Intermediate Hamiltonians for a flat-bottomed well

In the continuum in three dimensions, H = −∇² + V(r) (ħ = 1, mass ½), with V(r) = −20e^(−r⁴). Bound the lowest level E with ℓ = 0 and with ℓ = 1, by splitting off a solvable Coulomb Hamiltonian H₀ and projecting the rest on N functions. Errors, in brackets, are relative to the binding energy.

Bounds are rounded outwards (lower ones down, upper ones up), and the Sturmians' κ and Z in the safe direction. Errors come from the printed numbers.

Write H = H₀ + W with W > 0. By Cauchy–Schwarz, W ≥ Σ|i⟩(B⁻¹)ᵢⱼ⟨j| for any N functions, where Bᵢⱼ = ⟨i|1/W|j⟩. Bazley takes H₀'s lowest eigenstates, so the levels are bounded below by those of an N×N matrix, but capped at the first level of H₀ that is left out. Ritz's upper bound uses ⟨i|W|j⟩ in place of B⁻¹. Integrals and eigenvalues are enclosed in interval arithmetic, and errors are measured from the middle of a validated node count's interval. The tables give that matrix's lowest eigenvalue, the cap, and the resulting bounds.

For ℓ = 0, −10.79280 < E < −10.79279. The base potential −12/r leaves W = 12/r − 20e^(−r⁴). H₀'s levels begin −36, −9 and −4, and its first two reduced radial functions are r e^(−6r) and (1 − 3r)r e^(−3r). In the first, ⟨1/W⟩ ≈ 0.0611362, whose inverse 16.3569 replaces ⟨W⟩ ≈ 52.3148. For N = 2, with normalized functions, B ≈ [[0.0611362, −0.0637569], [−0.0637569, 0.287852]] and B⁻¹ ≈ [[21.2700, 4.71114], [4.71114, 4.51749]].
N | matrix's lowest | cap | lower | Ritz
1 | −19.64 | −9 | −19.7 (83%) | 16.4 (252%)
2 | −16.57 | −4 | −16.6 (54%) | −8.0 (26%)
3 | −16.02 | −9/4 | −16.1 (49%) | −8.7 (19%)
4 | −15.804 | −1.44 | −15.9 (47%) | −8.9 (18%)
6 | −15.63 | −36/49 | −15.7 (45%) | −9.0 (17%)

The deeper base −46/r, tuned for N = 6, has the levels −529, −529/4 and −529/9. In its lowest state, ⟨1/W⟩ ≈ 0.001474034, whose inverse 678.410 replaces ⟨W⟩ ≈ 1038.002. For N = 2, with normalized functions, B ≈ [[0.001474034, −0.0005866661], [−0.0005866661, 0.006527192]] and B⁻¹ ≈ [[703.579, 63.2379], [63.2379, 158.889]].
N | matrix's lowest | cap | lower | Ritz
1 | 149.4 | −529/4 | −133 (1130%) | 510 (4830%)
2 | 3.29 | −529/9 | −58.8 (445%) | 13.4 (224%)
3 | −10.516 | −529/16 | −33.1 (207%) | −9.6 (11%)
4 | −10.904 | −21.16 | −21.2 (96%) | −10.63 (1.5%)
6 | −10.911 | −529/49 | −10.92 (1.2%) | −10.68 (1.0%)
The cap sets the lower bound on E at N = 1, 2, 3 and 4.

Bound Coulomb states are not complete, but the Sturmians Sₙ, which are r e^(−κr) times Laguerre polynomials orthonormal in the weight 1/r, are. With a base −Z/r, they make H₀ + κ² diagonal, with entries 2κ(n + 1) − Z for n = 0, 1, …. Projecting W on Sₙ/r then proves E ≥ −κ² if that diagonal plus B⁻¹ is positive, and no omitted entry is negative. Any Z ≥ 12 keeps W positive, and Z is taken about as large as the omitted entries allow. The Ritz column uses its own κ, at which −κ² is its result. For N = 1, κ = 3.39 and Z = 13.5 give the entries −6.72 and 0.06, and B⁻¹ ≈ 6.72314 lifts the first to 0.0031. For N = 2, κ = 3.31 and Z = 19.8 give the entries −13.18, −6.56 and 0.06. Then B ≈ [[0.0728863, −0.0145964], [−0.0145964, 0.0807158]], and the sum [[1.05554, 2.57431], [2.57431, 6.29468]] has determinant 0.017.
N | κ | Z | lower | Sturmian Ritz | time
1 | 3.39 | 13.5 | −11.50 (6.6%) | −8.4 (22%) | 0.1 s
2 | 3.31 | 19.8 | −10.96 (1.5%) | −10.26 (4.9%) | 0.4 s
3 | 3.2934 | 26 | −10.847 (0.50%) | −10.62 (1.6%) | 0.6 s
4 | 3.2878 | 32 | −10.810 (0.16%) | −10.67 (1.1%) | 0.9 s
6 | 3.28574 | 45 | −10.7961 (0.031%) | −10.780 (0.12%) | 1.5 s
From below, three Sturmians beat the best result with six bound states.

For ℓ = 1, −3.7580 < E < −3.7579. With the base −12/r, H₀'s levels begin −9, −4 and −9/4, and its first two reduced radial functions are r²e^(−3r) and (1 − r)r²e^(−2r). In the first, ⟨1/W⟩ ≈ 0.306552, whose inverse 3.26209 replaces ⟨W⟩ ≈ 6.05953. For N = 2, with normalized functions, B ≈ [[0.3065524, 0.04742878], [0.04742878, 0.2017033]] and B⁻¹ ≈ [[3.38524, −0.796010], [−0.796010, 5.14495]].
N | matrix's lowest | cap | lower | Ritz
1 | −5.738 | −4 | −5.74 (53%) | −2.94 (22%)
2 | −5.707 | −9/4 | −5.71 (52%) | −2.94 (22%)
3 | −5.694 | −1.44 | −5.70 (52%) | −2.94 (22%)
4 | −5.688 | −1 | −5.69 (51%) | −2.94 (22%)
6 | −5.683 | −9/16 | −5.69 (51%) | −2.94 (22%)

The deeper base −28/r, tuned for N = 6, has the levels −49, −196/9 and −49/4. In its lowest state, ⟨1/W⟩ ≈ 0.0177965, whose inverse 56.1908 replaces ⟨W⟩ ≈ 78.7715. For N = 2, with normalized functions, B ≈ [[0.0177965, −0.00752648], [−0.00752648, 0.0424145]] and B⁻¹ ≈ [[60.7499, 10.7801], [10.7801, 25.4898]].
N | matrix's lowest | cap | lower | Ritz
1 | 7.19 | −196/9 | −21.8 (480%) | 29.8 (893%)
2 | −3.7739 | −49/4 | −12.25 (226%) | −3.721 (0.98%)
3 | −3.7740 | −7.84 | −7.84 (109%) | −3.722 (0.96%)
4 | −3.7766 | −49/9 | −5.45 (45%) | −3.736 (0.58%)
6 | −3.7770 | −49/16 | −3.777 (0.51%) | −3.742 (0.42%)
The cap sets the lower bound on E at N = 1, 2, 3 and 4.

With Sturmians, the entries are 2κ(n + 2) − Z. For N = 1, κ = 2.22 and Z = 13.1 give the entries −4.22 and 0.22, and B⁻¹ ≈ 4.24421 lifts the first to 0.024. For N = 2, κ = 2.07 and Z = 16.4 give the entries −8.12, −3.98 and 0.16. Then B ≈ [[0.117663, 0.0290343], [0.0290343, 0.0858692]], and the sum [[1.15249, −3.13524], [−3.13524, 8.72571]] has determinant 0.23.
N | κ | Z | lower | Sturmian Ritz | time
1 | 2.22 | 13.1 | −4.93 (31%) | none found | 0.1 s
2 | 2.07 | 16.4 | −4.29 (14%) | −2.95 (21%) | 0.4 s
3 | 1.995 | 19.9 | −3.99 (6.2%) | −3.27 (13%) | 0.7 s
4 | 1.967 | 23 | −3.87 (3.0%) | −3.31 (12%) | 0.9 s
6 | 1.9455 | 31 | −3.785 (0.72%) | −3.674 (2.2%) | 1.6 s
From below, these Sturmians don't beat the best result with six bound states.